Replacing the long-range repulsion in a 14-dot piece of the square lattice by a short-range lower bound

The dots, with one orbital each, lie on a square grid:

 1   2
 3   4   5   6   7
         8   9  10  11
            12  13  14

The 18 nearest-neighbour bonds are 1–2, 3–4–5–6–7, 8–9–10–11, 12–13–14, 1–3, 2–4, 5–8, 6–9, 7–10, 9–12, 10–13 and 11–14. The Hamiltonian is H = −t Σ hᵢⱼ + U Σ nᵢ↑nᵢ↓ + Σ Vᵢⱼnᵢnⱼ, where hᵢⱼ = Σσ (c†ᵢσ cⱼσ + h.c.) hops along a bond. Here t = 1 and U = 20, so energies are in units of t. The last sum has each pair of dots once. At r spacings apart, Vᵢⱼ is 4/r rounded to 0.01.

E₀ is the lowest energy of this finite extended Hubbard model with three electrons. How much of the repulsion can a short-range model keep, while staying below it as an operator?

Bounds are rounded outwards (lower ones down, upper ones up), and the uniform repulsion W is rounded down. Errors come from the printed numbers.

Up to one-body terms the repulsion is ½Σᵢⱼ Vᵢⱼnᵢnⱼ, with Vᵢᵢ = U. Some of its rows are:
dot 1: 20.00, 4.00, 4.00, 2.83, 1.79, 1.26, 0.97, 1.41, 1.11, 0.89, 0.74, 0.94, 0.80, 0.69
dot 2: 4.00, 20.00, 2.83, 4.00, 2.83, 1.79, 1.26, 1.79, 1.41, 1.11, 0.89, 1.11, 0.94, 0.80
dot 3: 4.00, 2.83, 20.00, 4.00, 2.00, 1.33, 1.00, 1.79, 1.26, 0.97, 0.78, 1.11, 0.89, 0.74
dot 4: 2.83, 4.00, 4.00, 20.00, 4.00, 2.00, 1.33, 2.83, 1.79, 1.26, 0.97, 1.41, 1.11, 0.89
dot 5: 1.79, 2.83, 2.00, 4.00, 20.00, 4.00, 2.00, 4.00, 2.83, 1.79, 1.26, 1.79, 1.41, 1.11
dot 6: 1.26, 1.79, 1.33, 2.00, 4.00, 20.00, 4.00, 2.83, 4.00, 2.83, 1.79, 2.00, 1.79, 1.41

Put xᵢ = nᵢ − ρᵢ, with ρ = (0.36, 0.2, 0.28, 0.16, 0.13, 0.24, 0.13, 0.12, 0.25, 0.2, 0.23, 0.12, 0.25, 0.33) rounded from the density of H's numerical ground state, so that Σxᵢ = 0; all eigenvalues below are on such neutral vectors. If V − W is positive semidefinite on them, dropping ½x·(V − W)x can only lower the energy. This is Onsager's argument, and it leaves the repulsion W and a one-body potential. The simpler model's ground state, tried in the full H, also gives an upper bound. A uniform on-site W can be as large as V's least eigenvalue, 14.190, whose charge pattern is (0.03, −0.02, −0.06, 0.10, −0.24, 0.36, −0.26, 0.20, −0.49, 0.48, −0.18, 0.24, −0.32, 0.17). With W = 14.18, the dropped term's mean in H's numerical ground state is spread over V's eigenvectors as follows.

eigenvalue v | ⟨x²⟩ along it | ½(v − 14.18)⟨x²⟩
14.190 | 0.2094 | 0.001
14.597 | 0.2072 | 0.043
14.860 | 0.2381 | 0.081
15.591 | 0.2393 | 0.169
15.752 | 0.1840 | 0.145
15.904 | 0.1622 | 0.140
16.735 | 0.2300 | 0.294
16.834 | 0.2203 | 0.292
17.281 | 0.2213 | 0.343
18.699 | 0.1576 | 0.356
20.364 | 0.1264 | 0.391
22.802 | 0.0649 | 0.280
28.729 | 0.0227 | 0.165

A small semidefinite program then chooses, for each of three ranges, a W that is positive semidefinite on neutral vectors and makes that mean nearly least, and V − W ⪰ 0 is checked exactly after rounding. The longest-ranged W is not shown. The table has each entry where some W isn't 0.

dot or pair | V | W on-site | W up to one bond
1 | 20.00 | 14.96 | 17.78
2 | 20.00 | 15.20 | 15.93
3 | 20.00 | 14.98 | 17.81
4 | 20.00 | 13.69 | 15.87
5 | 20.00 | 13.69 | 16.41
6 | 20.00 | 14.10 | 16.83
7 | 20.00 | 15.69 | 16.33
8 | 20.00 | 16.01 | 14.98
9 | 20.00 | 13.42 | 15.71
10 | 20.00 | 12.84 | 15.52
11 | 20.00 | 15.50 | 16.44
12 | 20.00 | 15.30 | 16.71
13 | 20.00 | 13.90 | 16.32
14 | 20.00 | 15.08 | 17.59
1–2 | 4.00 | 0 | 1.19
1–3 | 4.00 | 0 | 1.87
2–4 | 4.00 | 0 | 0.30
3–4 | 4.00 | 0 | 1.03
4–5 | 4.00 | 0 | 1.22
5–6 | 4.00 | 0 | 1.24
5–8 | 4.00 | 0 | 0.90
6–7 | 4.00 | 0 | 1.26
6–9 | 4.00 | 0 | 0.78
7–10 | 4.00 | 0 | 0.63
8–9 | 4.00 | 0 | 0.53
9–10 | 4.00 | 0 | 0.66
9–12 | 4.00 | 0 | 0.89
10–11 | 4.00 | 0 | 0.61
10–13 | 4.00 | 0 | 0.48
11–14 | 4.00 | 0 | 1.42
12–13 | 4.00 | 0 | 1.22
13–14 | 4.00 | 0 | 1.32

Each interacting model's energy is certified by Cholesky factorization in every spin sector, in about 0.2 s. The best determinant found, with Sᶻ = 3/2, gives −2.146, which is 0.237 above the last row's upper bound. Errors are measured from that bound, as shares of this correlation energy.

W | largest eigenvalue of V − W | dropped term's mean in H's state | Σ⟨nᵢ↑nᵢ↓⟩ in the simpler model | E₀ ≥ | E₀ ≤ | lower bound's error
none (Hartree) | 28.73 | 18.889 | 0.25 | −24.247 | 4.733 | 9225%
uniform on-site | 14.55 | 2.700 | 0.01 | −5.312 | −2.015 | 1236%
on-site | 14.25 | 2.259 | 0.01 | −4.921 | −1.946 | 1071%
up to one bond | 9.98 | 0.761 | 0.004 | −3.230 | −2.264 | 357%
up to two bonds | 8.01 | 0.262 | 0.003 | −2.664 | −2.357 | 119%
all of V | 0.00 | 0.000 | 0.003 | −2.384 | −2.383 | –

Cutting V off in the fluctuations x, while keeping the one-body potential, isn't safe. Taking U alone or U and the bonds' Vᵢⱼ as W leaves least eigenvalues of −5.81 and −5.11 in V − W, and gives energies of about 1.426 and −1.392, both above E₀.